Lowest level of a quantum-well structure with 100 meV barriers

In this cross-section the outer rectangles reach to infinity. The inner columns are 5, 8 and 6 nm wide, and the inner rows, from the top, 5, 8 and 3 nm high.

  1    2    3    4    5
  6   [7]  [8]  [9] [10]
[11] [12] [13] [14]  15
 16  [17] [18] [19]  20
 21   22  [23]  24   25

Brackets mark the well material, with V = 0 and effective mass m = 0.35. Elsewhere V = 100 meV and m = 0.4. Bound the lowest level E of −∇·c∇ + V in the plane, where c = (38.1/m) meV·nm², and its binding energy below the continuum of the quantum wells. Then bound the probabilities of some well-occupied rectangles.

Bounds, including those on the binding energy and probabilities, are rounded outwards (lower ones down, upper ones up). Gaps, binding energies and the probabilities' ranges come from the printed bounds.

In meV and nm, c = 108.9 in the well and 95.25 outside. Motion along any one column or row costs at least that line's one-dimensional lowest level ε.

line | well widths | ε ≥
column 1, 6, 11, 16, 21 | 8 nm | 10.2
column 2, 7, 12, 17, 22 | 16 nm | 3.2
column 3, 8, 13, 18, 23 | unbounded | 0
column 4, 9, 14, 19, 24 | 16 nm | 3.2
column 5, 10, 15, 20, 25 | 5 nm | 20.2
row 1, 2, 3, 4, 5 | no well | 100
row 6, 7, 8, 9, 10 | unbounded | 0
row 11, 12, 13, 14, 15 | unbounded | 0
row 16, 17, 18, 19, 20 | 19 nm | 2.3
row 21, 22, 23, 24, 25 | 8 nm | 10.2

The outermost lines put the continuum's edge between 10.2071 and 10.2072. With ε as the potential along the other axis, and the smaller c throughout, the adiabatic bound is E ≥ 2.6 by columns and 2.5 by rows. Hard walls around a 19×16 nm rectangle give E ≤ 108.9×617π²/92416 ≤ 7.2, already a bound state.

Hersch's method gives each shared border its own number p, and adds p∫ψ² over that border to the energy on one side and −p∫ψ² on the other, which changes nothing in total. Each rectangle then separates into intervals with these Robin coefficients at their ends (c∂ψ/∂n + pψ = 0), and E is at least the lowest rectangle's level. The table gives each interval's two coefficients and its ground state, with rounded constants and coordinates measured within the rectangle, and adds up the exact levels, each rounded down.

rectangle | x ends: ground state | y ends: ground state | level ≥
1 | (open, −90.9): exp(0.954x) | (−28.7, open): exp(−0.301y) | 100 − 86.8 − 8.7 = 4.5
2 | (90.9, −7.4): sin(0.199x + 0.21) | (−97.2, open): exp(−1.02y) | 100 + 3.7 − 99.2 = 4.5
3 | (7.4, 7.9): cos(0.135x − 0.52) | (−96.2, open): exp(−1.01y) | 100 + 1.7 − 97.2 = 4.5
4 | (−7.9, 19.2): sin(0.0497(6−x) + 0.24) | (−95.4, open): exp(−1.00y) | 100 + 0.2 − 95.6 = 4.6
5 | (−19.2, open): exp(−0.202x) | (−93.4, open): exp(−0.981y) | 100 − 3.9 − 91.6 = 4.5
6 | (open, −65.2): exp(0.685x) | (−69.5, 28.7): cosh(0.730(5−y) + 0.44) | 100 − 44.7 − 50.8 = 4.5
7 | (65.2, −7.3): sin(0.185x + 0.30) | (−16.1, 97.2): sin(0.0866(5−y) + 0.097) | 3.7 + 0.8 = 4.5
8 | (7.3, 9): cos(0.130x − 0.48) | (−11.9, 96.2): sin(0.158(5−y) + 0.18) | 1.8 + 2.7 = 4.5
9 | (−9, 32.1): sin(0.0876(6−x) + 0.29) | (−9.5, 95.4): sin(0.184(5−y) + 0.21) | 0.8 + 3.6 = 4.4
10 | (−32.1, open): exp(−0.295x) | (27.9, 93.4): sin(0.359(5−y) + 0.40) | −9.5 + 14.0 = 4.5
11 | (open, −22.5): exp(0.207x) | (76.3, 69.5): sin(0.290y + 0.39) | −4.7 + 9.1 = 4.4
12 | (22.5, −7.9): sin(0.0982x + 0.44) | (17.7, 16.1): cos(0.179y − 0.74) | 1.0 + 3.4 = 4.4
13 | (7.9, 10.1): cos(0.136x − 0.49) | (11, 11.9): cos(0.152y − 0.59) | 2.0 + 2.5 = 4.5
14 | (−10.1, 90.9): sin(0.135(6−x) + 0.16) | (14.6, 9.5): cos(0.154y − 0.72) | 1.9 + 2.5 = 4.4
15 | (−90.9, open): exp(−0.954x) | (−8.5, −27.9): cosh(0.302y − 0.30) | 100 − 86.8 − 8.7 = 4.5
16 | (open, −57.2): exp(0.601x) | (87.5, −76.3): sinh(0.800y + 1.3) | 100 − 34.4 − 61.0 = 4.6
17 | (57.2, −14.6): sin(0.0686x + 0.13) | (69.8, −17.7): sin(0.193y + 0.29) | 0.5 + 4.0 = 4.5
18 | (14.6, 18): cos(0.176x − 0.65) | (21.4, −11): sin(0.105y + 0.49) | 3.3 + 1.1 = 4.4
19 | (−18, 104.4): sinh(0.102(6−x) + 0.11) | (67.2, −14.6): sin(0.229y + 0.35) | −1.2 + 5.6 = 4.4
20 | (−104.4, open): exp(−1.10x) | (94.1, 8.5): sin(0.447y + 0.43) | 100 − 114.5 + 19.0 = 4.5
21 | (open, −37.7): exp(0.396x) | (open, −87.5): exp(0.919y) | 100 − 15.0 − 80.4 = 4.6
22 | (37.7, −64.9): cosh(0.682x + 0.66) | (open, −69.8): exp(0.733y) | 100 − 44.3 − 51.2 = 4.5
23 | (64.9, 67.6): sin(0.284(8−x) + 0.43) | (open, −21.4): exp(0.197y) | 8.7 − 4.3 = 4.4
24 | (−67.6, 15.4): cosh(0.710(6−x) + 0.23) | (open, −67.2): exp(0.706y) | 100 − 48.1 − 47.5 = 4.4
25 | (−15.4, open): exp(−0.162x) | (open, −94.1): exp(0.988y) | 100 − 2.5 − 93.0 = 4.5

Hence E ≥ 4.4, set by rectangles 9, 11, 12, 14, 18, 19, 23 and 24. Subdividing tightens this. Each row below uses the optimal p on its grid for the lower bound, and Rayleigh–Ritz with piecewise biquadratic functions for the upper one. Those end in exponential tails.

parts per inner side | per open side | numbers p | lower | upper | gap/binding | time
1 | 1 | 40 | 4.531 | 4.883 | 6.3% | 10 ms
2 | 2 | 180 | 4.603 | 4.672 | 1.2% | 30 ms
4 | 4 | 760 | 4.638 | 4.658 | 0.36% | 90 ms
8 | 8 | 3120 | 4.6509 | 4.6561 | 0.094% | 0.5 s
16 | 17 | 13284 | 4.6545 | 4.6559 | 0.025% | 4.0 s

It binds by 5.5512 to 5.5527 meV (the table divides by the first), where the adiabatic bound allows 7.7 and the certificate 5.9.

Add a potential ±v where the ground state has probability P. As a trial state it gives E(±v) ≤ E ± vP, so with E ≤ 4.6559, Hersch's lower bounds on E(+v) and E(−v) confine P.

place | v | E(+v) ≥ | E(−v) ≥ | proved range of P | best trial state
13 | 0.5 | 4.8617 | 4.4350 | 41.1% to 44.2% | 42.7%
12 | 0.5 | 4.7179 | 4.5799 | 12.4% to 15.2% | 13.8%
14 | 0.5 | 4.7031 | 4.5955 | 9.4% to 12.1% | 10.8%
8 | 0.5 | 4.6965 | 4.6032 | 8.1% to 10.6% | 9.3%
the barrier | 5 | 4.6797 | 4.6202 | 0.4% to 0.8% | 0.6%